Contact forces on a line: energy bounds for ABC with masses 3 : 4 : 1

Particles on a continuous line, at zero total momentum, have H = Σpᵢ²/2mᵢ − Σgᵢⱼ δ(xᵢ − xⱼ), with ħ = 1, masses m_A = 3, m_B = 4 and m_C = 1, and couplings g_AC = 2, g_BC = 1 and g_AB = 1, 2 or 5. Bound the bottom E of the spectrum of ABC, and test its stability.

Bounds given as decimals are rounded outwards (lower ones down, upper ones up), and decimal values of ε down. Percentages come from the printed numbers.

Pairs. If the kinetic energy is shared out as Σaᵢⱼpᵢⱼ², with pᵢⱼ conjugate to xᵢ − xⱼ, each attractive pair contributes at least −g²/4a. With μ the reduced mass, the naive a = 1/(4μ) drops the pairs' overall motion, and Hall and Post's a = (mᵢ + mⱼ)/(2μΣm) does not. Their optimized version also mixes spectators' momenta into each pᵢⱼ (particles are numbered alphabetically). Percentages are gaps to the best upper bound, relative to its size.
For g_AB = 1, the attractive pairs AB, AC and BC get a = (7/48, 1/3, 5/16) and E ≥ −12/7 − 3 − 4/5 = −193/35 (54%), or a = (49/192, 1/3, 25/64) and E ≥ −48/49 − 3 − 16/25 ≥ −4.620 (29%). With p₁₂ = (p₁ − p₂)/2 + (1/10)p₃, p₁₃ = (p₁ − p₃)/2 + (3/14)p₂ and p₂₃ = (p₂ − p₃)/2 + (1/8)p₁, the shares can be a = (0.2092, 0.5226, 0.2830), rounded down, and E ≥ −3.992 (11%).
For g_AB = 2, the attractive pairs AB, AC and BC get a = (7/48, 1/3, 5/16) and E ≥ −48/7 − 3 − 4/5 = −373/35 (64%), or a = (49/192, 1/3, 25/64) and E ≥ −192/49 − 3 − 16/25 ≥ −7.559 (17%). With p₁₂ = (p₁ − p₂)/2 + (1/28)p₃, p₁₃ = (p₁ − p₃)/2 + (1/3)p₂ and p₂₃ = (p₂ − p₃)/2 + (5/16)p₁, the shares can be a = (0.27089, 0.45608, 0.23052), rounded down, and E ≥ −6.969 (7.4%).
For g_AB = 5, the attractive pairs AB, AC and BC get a = (7/48, 1/3, 5/16) and E ≥ −300/7 − 3 − 4/5 = −1633/35 (88%), or a = (49/192, 1/3, 25/64) and E ≥ −1200/49 − 3 − 16/25 ≥ −28.13 (13%). With p₁₂ = (p₁ − p₂)/2 − (1/26)p₃, p₁₃ = (p₁ − p₃)/2 + (139/306)p₂ and p₂₃ = (p₂ − p₃)/2 + (35/76)p₁, the shares can be a = (0.2905, 0.3934, 0.2048), rounded down, and E ≥ −25.28 (1.6%).

Orderings. Cut space into the orderings of the particles, and split each contact's g into shares y and y′ for the two orderings that meet there. In one ordering, give the particles numbers u that step up by y from left to right. Completing the squares |∂ᵢΨ + 2mᵢuᵢΨ|², with Σmu shifted to 0, absorbs those shares and leaves the energy ε = −2[Σmu² − (Σmu)²/Σm], so E ≥ min ε. One choice is y = g/2. Another is Barta's, 2mᵢuᵢ = −∂ᵢ ln ψ for ψ = exp(−Σκᵢⱼ|xᵢ − xⱼ|) with κ = μg, and then ε is ψ's local energy. Mirror images are counted together.
For g_AB = 1, κ = 12/7 (AB), 3/2 (AC) and 4/5 (BC).
ordering | ε for y = g/2 | 2mu from ψ | its ε
ABC | −7/4 | −45/14, 32/35, 23/10 | −313/70
ACB | −31/4 | −45/14, 7/10, 88/35 | −193/70
BAC | −15/4 | −88/35, 3/14, 23/10 | −241/70
Halving is limited by ACB, where u = (0, 1, 3/2) and E ≥ −2[10 − 7²/8] = −31/4 (116%). Barta's choice is limited by ABC, and gives E ≥ −313/70 (24%).
For g_AB = 2, κ = 24/7 (AB), 3/2 (AC) and 4/5 (BC).
ordering | ε for y = g/2 | 2mu from ψ | its ε
ABC | −79/16 | −69/14, 92/35, 23/10 | −529/70
ACB | −31/4 | −69/14, 7/10, 148/35 | −457/70
BAC | −31/4 | −148/35, 27/14, 23/10 | −11/2
Halving is limited by ACB, where u = (0, 1, 3/2) and E ≥ −2[10 − 7²/8] = −31/4 (19%). Barta's choice is limited by ABC, and gives E ≥ −529/70 (16%).
For g_AB = 5, κ = 60/7 (AB), 3/2 (AC) and 4/5 (BC).
ordering | ε for y = g/2 | 2mu from ψ | its ε
ABC | −103/4 | −141/14, 272/35, 23/10 | −271/10
ACB | −31/4 | −141/14, 7/10, 328/35 | −1969/70
BAC | −127/4 | −328/35, 99/14, 23/10 | −1537/70
Halving is limited by BAC, where u = (0, 5/2, 7/2) and E ≥ −2[31 − 11²/8] = −127/4 (28%). Barta's choice is limited by ACB, and gives E ≥ −1969/70 (13%).

Best shares. Maximizing min ε, with y + y′ ≥ g at each contact, is a convex problem, whose solution is rounded here. The last column compares its multipliers with the orderings' probabilities in the best one-term trial state, each rounded so that they add up to 1. For g_AB = 1:
ordering | y | ε | probability
ABC | 0.591, 0.921 | −3.611 | 0.365 / 0.329
ACB | 0.917, 0.079 | −3.613 | 0.245 / 0.268
BAC | 0.409, 1.083 | −3.608 | 0.390 / 0.403
So E ≥ −3.613, and with six decimals in y, E ≥ −3.611 (0.53%, 0.05 s).
For g_AB = 2:
ordering | y | ε | probability
ABC | 1.064, 0.767 | −6.499 | 0.402 / 0.383
ACB | 1.121, 0.233 | −6.497 | 0.201 / 0.200
BAC | 0.936, 0.879 | −6.502 | 0.397 / 0.417
So E ≥ −6.502, and with six decimals in y, E ≥ −6.500 (0.20%, 0.02 s).
For g_AB = 5:
ordering | y | ε | probability
ABC | 2.522, 0.25 | −24.91 | 0.448 / 0.440
ACB | 1.93, 0.75 | −24.91 | 0.119 / 0.110
BAC | 2.478, 0.07 | −24.92 | 0.433 / 0.450
So E ≥ −24.92, and with six decimals in y, E ≥ −24.912 (0.12%, 0.02 s).

Upper bounds. The state exp(−Σ c × gap between neighbours) is continuous if each rate c depends only on the two groups that the gap separates, and an ordering then has weight Π1/c, as does its mirror image.
For g_AB = 1, ψ has c = 45/14 (A|BC), 88/35 (B|AC) and 23/10 (C|AB), and the weighted mean of its ε gives E ≤ −3.568. Rates (3.3, 2.7, 2.2) give −3.582, and a sum of six such terms gives −3.592 (0.9 s).
For g_AB = 2, ψ has c = 69/14 (A|BC), 148/35 (B|AC) and 23/10 (C|AB), and the weighted mean of its ε gives E ≤ −6.465. Rates (4.8, 4.4, 2.3) give −6.477, and a sum of six such terms gives −6.487 (0.5 s).
For g_AB = 5, ψ has c = 141/14 (A|BC), 328/35 (B|AC) and 23/10 (C|AB), and the weighted mean of its ε gives E ≤ −24.82. Rates (9.8, 9.6, 2.4) give −24.863, and a sum of six such terms gives −24.883 (0.6 s).

Result. The same method bounds the fragments, whose energies are the break-up thresholds. For g_AB = 1, −3.611 ≤ E ≤ −3.592. The thresholds obey E(AC) ≥ −3/2, E(AB) ≥ −6/7 and E(BC) ≥ −2/5, so ABC is stable by at least 2.0. For g_AB = 2, −6.500 ≤ E ≤ −6.487. The thresholds obey E(AB) ≥ −24/7, E(AC) ≥ −3/2 and E(BC) ≥ −2/5, so ABC is stable by at least 3.0. For g_AB = 5, −24.912 ≤ E ≤ −24.883. The thresholds obey E(AB) ≥ −150/7, E(AC) ≥ −3/2 and E(BC) ≥ −2/5, so ABC is stable by at least 3.4.